Partition function of an Ising spin glass on a 3×4 cylinder

Spins σ = ±1 on sites a to l have H = −ΣJσσ′ over 21 bonds.
J = 1: ab, bc, bf, bj, cd, cg, dh, ef, fj, gk
J = −1: ae, ai, ck, dl, ei, fg, gh, hl, ij, jk, kl
Bound ln Z at kT = 2.

Bounds are rounded outwards (lower ones down, upper ones up), and the gaps between them come from the printed numbers.

As a trial state, keep only the tree ab, bc, bj, dh, dl, ef, fg, fj, gh, ij, jk. Correlations multiply along it, with t = tanh(1/2) = 0.4621, so the other bonds' J⟨σσ⟩ are: ae via bjf, −t⁴; ai via bj, t³; bf via j, t²; cd via bjfgh, t⁶; cg via bjf, −t⁴; ck via bj, t³; ei via fj, t³; gk via fj, t³; hl via d, t²; kl via jfghd, −t⁶. Gibbs–Bogoliubov adds (2t² + 4t³ − 2t⁴)/T to 12 ln 2 + 11 ln cosh(1/2), so ln Z ≥ 10.004. Retuning the tree's correlations gives 10.268, with bj moving most, to 0.80.

If a random tree contains each bond with probability ρ, then H is the mean of tree models with couplings J/ρ, and convexity bounds ln Z from above. With the two trees
ae, bc, bf, bj, cg, dh, ei, gh, gk, ij, kl
ab, ai, bf, cd, ck, dl, ef, fg, fj, hl, jk
equally likely, ln Z ≤ 12 ln 2 + 10 ln cosh(1) + ln cosh(1/2) ≤ 12.776. Over all 39,675 spanning trees, ρ is the effective resistance: 152/345 on bf, bj, cg, ck, fj, gk; 182/345 on ae, ai, dh, dl, ei, hl; 13/23 on bc, fg, jk; 67/115 on ab, cd, ef, gh, ij, kl. That gives 12.741.

Any n sites can hold Σρ ≤ n − 1, and within that limit the best ρ evens out |J|/ρ. The densest part is the whole graph, with Σ|J| = 21 for eleven tree bonds. So ln Z ≤ 12 ln 2 + 11 ln cosh(21/22) ≤ 12.714, whatever the signs.

Splitting Z by the relative signs of some spins merges them into one, which feels the sum of their fields. Each line bounds one branch's ln Z with its own best ρ, after any constant ΣJσσ′/T among the merged spins.
b = g: field a + 2c − h + j + k; 11 ln 2 + 6 ln cosh(1) + 4 ln cosh(7/8) ≤ 11.5957
b = −g: field a + 2f + h + j − k; 11 ln 2 + 6 ln cosh(1) + 4 ln cosh(7/8) ≤ 11.5957
b = g = l: field a + 2c − d − 2h + j; 10 ln 2 + 3 ln cosh(7/6) + 6 ln cosh(5/6) ≤ 10.5089
b = g = −l: field a + 2c + d + j + 2k; 10 ln 2 + 2 ln cosh(5/4) + 2 ln cosh(1) + 4 ln cosh(7/8) + ln cosh(1/2) ≤ 10.5590
b = −g = l: field a − d + 2f + j − 2k; 10 ln 2 + 3 ln cosh(7/6) + 3 ln cosh(1) + 2 ln cosh(3/4) + ln cosh(1/2) ≤ 10.5677
b = −g = −l: field a + d + 2f + 2h + j; 10 ln 2 + 7 ln cosh(1) + 2 ln cosh(3/4) ≤ 10.4845
b = g = l = c: field a − 2h + j − k; 1 + 9 ln 2 + ln cosh(1) + 6 ln cosh(5/6) + ln cosh(1/2) ≤ 9.6714
b = g = l = −c: field a − 2d − 2h + j + k; −1 + 9 ln 2 + 2 ln cosh(5/4) + 6 ln cosh(5/6) ≤ 8.3890
b = g = −l = c: field a + 2d + j + k; 1 + 9 ln 2 + ln cosh(1) + 6 ln cosh(5/6) + ln cosh(1/2) ≤ 9.6714
b = g = −l = −c: field a + j + 3k; −1 + 9 ln 2 + ln cosh(3/2) + ln cosh(1) + 4 ln cosh(7/8) + ln cosh(1/2) ≤ 8.0160
b = −g = l = c: field a + 2f + j − 3k; 9 ln 2 + ln cosh(3/2) + 2 ln cosh(5/4) + 3 ln cosh(1) + ln cosh(1/2) ≤ 9.7868
b = −g = l = −c: field a − 2d + 2f + j − k; 9 ln 2 + 7 ln cosh(1) + ln cosh(1/2) ≤ 9.3950
b = −g = −l = c: field a + 2d + 2f + 2h + j − k; 9 ln 2 + 2 ln cosh(5/4) + 6 ln cosh(1) ≤ 10.1125
b = −g = −l = −c: field a + 2f + 2h + j + k; 9 ln 2 + 7 ln cosh(1) + ln cosh(1/2) ≤ 9.3950
The table sums Z over these branches and those of further splits, giving each its own retuned tree for the lower bound. The spins are picked greedily for the upper bound, in an untimed search. Gaps are relative to ln Z − 12 ln 2, which by enumeration is 2.459.
spins merged | ln Z ≥ | ln Z ≤ | gap | time
bg | 10.393 | 12.289 | 77% | 0.1 s
bgl | 10.507 | 11.917 | 57% | 0.2 s
bglc | 10.595 | 11.568 | 40% | 0.3 s
bglce | 10.693 | 11.352 | 27% | 0.5 s
bglcej | 10.769 | 10.873 | 4.2% | 0.3 s
bglceja | 10.774 | 10.790 | 0.65% | 0.4 s
bglcejad | 10.776 | 10.777 | 0.041% | 0.2 s

Of four rings of 3 bonds, aei and cgk are frustrated; of nine rings of 4 bonds, abfe, bcgf, cdhg, cdlk and ghlk are frustrated. Enumeration gives the levels −15 (×2), −13 (×12), −11 (×42), −9 (×104), … and ln Z = 10.777. Bethe's choice ρ = 1 gives 10.840, which the bounds already show to be too high. At other temperatures, without branching, ln Z is bounded as follows.
T | tree ≥ | exact | reweighted ≤
8 | 8.40 | 8.48 | 8.63
4 | 8.71 | 8.96 | 9.53
1 | 16.30 | 16.56 | 21.94
1/2 | 30.77 | 30.80 | 42.70